Consistent marginals for the spin-½ Heisenberg chain with four-spin exchange

Each site n ∈ ℤ has a spin Sₙ of length ½ (ħ = 1), and

H = Σₙ [Sₙ·Sₙ₊₁ + (Sₙ·Sₙ₊₁)(Sₙ₊₂·Sₙ₊₃)].

Bound the ground-state energy per site, e, by requiring a cluster's density matrix to look translation invariant.

Gaps and percentages come from the printed, rounded numbers.

On S₁…S₅, sharing each term equally among its copies gives

K = (1/4) (S₁·S₂ + S₂·S₃ + S₃·S₄ + S₄·S₅) + (1/2) [(S₁·S₂)(S₃·S₄) + (S₂·S₃)(S₄·S₅)],

whose translates add up to H. The sectors of K begin at −0.39464 for total spin ½ (5 multiplets), −0.366 for 3/2 (4) and 0.3125 for 5/2 (1). The lowest is a root of 1024λ³ + 320λ² − 56λ − 9. So e ≥ −0.3947 (bounds are verified and rounded outwards). Averaged over translations, the true state has the same reduced density matrix (marginal) on S₁…S₄ and S₂…S₅, and minimizing ⟨K⟩ under that condition raises the bound to −0.3662. To see what matters, each row below requires one more operator to have the same mean on all its copies in the cluster. Each was picked for its gain and simplicity, from up to 13 tried at that step.

operator | copies' means in the previous optimal density matrix | e ≥ | part of the full gain so far
Sₙ·Sₙ₊₁ | −0.72, 0.13, 0.13, −0.72 | −0.3755 | 67%
Sₙ·Sₙ₊₂ | 0.04, 0.15, 0.04 | −0.3662 | 100%

The multipliers of these conditions add terms that cancel between translates. Rounded, they give the certificate

K′ = 0.23 S₁·S₂ + 0.27 S₂·S₃ + 0.27 S₃·S₄ + 0.23 S₄·S₅ + 0.5 (S₁·S₂)(S₃·S₄) + 0.5 (S₂·S₃)(S₄·S₅) − 0.09 S₁·S₃ + 0.18 S₂·S₄ − 0.09 S₃·S₅.

The sectors of K′ begin at −0.36641 for total spin ½, −0.36602 for 3/2 and 0.3125 for 5/2. So e ≥ −0.3665. The last row's −0.3662 uses the multipliers before rounding, in a separate certificate.

On S₁…S₆, equal shares give −0.4344, and equal marginals on S₁…S₅ and S₂…S₆ give −0.3552.

operator | copies' means in the previous optimal density matrix | e ≥ | part of the full gain so far
Sₙ·Sₙ₊₁ | −0.66, −0.22, 0.18, −0.22, −0.66 | −0.3572 | 97%
(Sₙ·Sₙ₊₂)(Sₙ₊₁·Sₙ₊₃) | −0.004, 0.023, −0.004 | −0.3558 | 99%

Rounded, the multipliers of these conditions give

K″ = 0.11 S₁·S₂ + 0.26 S₂·S₃ + 0.26 S₃·S₄ + 0.26 S₄·S₅ + 0.11 S₅·S₆ + 0.33 (S₁·S₂)(S₃·S₄) + 0.34 (S₂·S₃)(S₄·S₅) + 0.33 (S₃·S₄)(S₅·S₆) − 0.05 (S₁·S₃)(S₂·S₄) + 0.1 (S₂·S₄)(S₃·S₅) − 0.05 (S₃·S₅)(S₄·S₆).

The sectors of K″ begin at −0.289 for total spin 0, −0.354 for 1, −0.3587 for 2 and 0.3125 for 3. So e ≥ −0.3587. The last row's −0.3558 uses the multipliers before rounding, and the full −0.3552 uses all the conditions, in separate certificates.

Matrix-product states of bond dimension χ give e ≤ −0.294 (χ = 2), −0.319 (χ = 4) and −0.321 (χ = 8 to 32). The best product state found has −0.188, so the correlation energy is about 0.133. The table's three lower bounds impose no condition, equal means for the terms of H, and equal marginals. The gap from the third to −0.321 is given relative to the correlation energy.

cluster | states | no condition | terms of H | marginals | gap | time
S₁…S₄ | 16 | −0.482 | −0.4375 | −0.4375 | 88% | 0.03 s
S₁…S₅ | 32 | −0.3947 | −0.3755 | −0.3662 | 34% | 0.04 s
S₁…S₆ | 64 | −0.4344 | −0.3572 | −0.3552 | 26% | 0.07 s
S₁…S₇ | 128 | −0.411 | −0.351 | −0.350 | 22% | 0.07 s
S₁…S₈ | 256 | −0.373 | −0.344 | −0.338 | 13% | 0.1 s
S₁…S₉ | 512 | −0.379 | −0.338 | −0.334 | 9.8% | 0.3 s
S₁…S₁₀ | 1024 | −0.383 | −0.334 | −0.334 | 9.8% | 5 s

Hence −0.334 ≤ e ≤ −0.321. The lower bound comes from the marginals on S₁…S₁₀, by a separate certificate that is not printed. On S₁…S₁₀, operators outside H add nothing to the digits of −0.334.

uncertified mean | optimum on 5 spins | on 10 | trial state
Sₙ·Sₙ₊₁ | −0.237 | −0.249 | −0.246
(Sₙ·Sₙ₊₁)(Sₙ₊₂·Sₙ₊₃) | −0.129 | −0.084 | −0.076
Sₙ·Sₙ₊₂ | 0.095 | 0.090 | 0.088

The optimum has entropy 2.58 bits on S₁…S₅ but 2.78 on S₁…S₄, a drop that no translation-invariant state can have. On S₁…S₁₀ the drop is 0.38 bits.

With coefficient g on O = (Sₙ·Sₙ₊₁)(Sₙ₊₂·Sₙ₊₃), equal marginals within S₁…S₈ and freshly optimized trial states with χ ≤ 16 give:

g | e ≥ | e ≤ | product state | gap | ⟨O⟩ at the optimum | in the trial state
0.25 | −0.3866 | −0.3801 | −0.2344 | 4.5% | 0.273 | 0.246
0.5 | −0.3238 | −0.3212 | −0.2188 | 2.5% | 0.131 | 0.207
1 | −0.338 | −0.321 | −0.188 | 13% | −0.099 | −0.076
1.5 | −0.397 | −0.369 | −0.156 | 13% | −0.128 | −0.108
2 | −0.463 | −0.426 | −0.125 | 12% | −0.134 | −0.118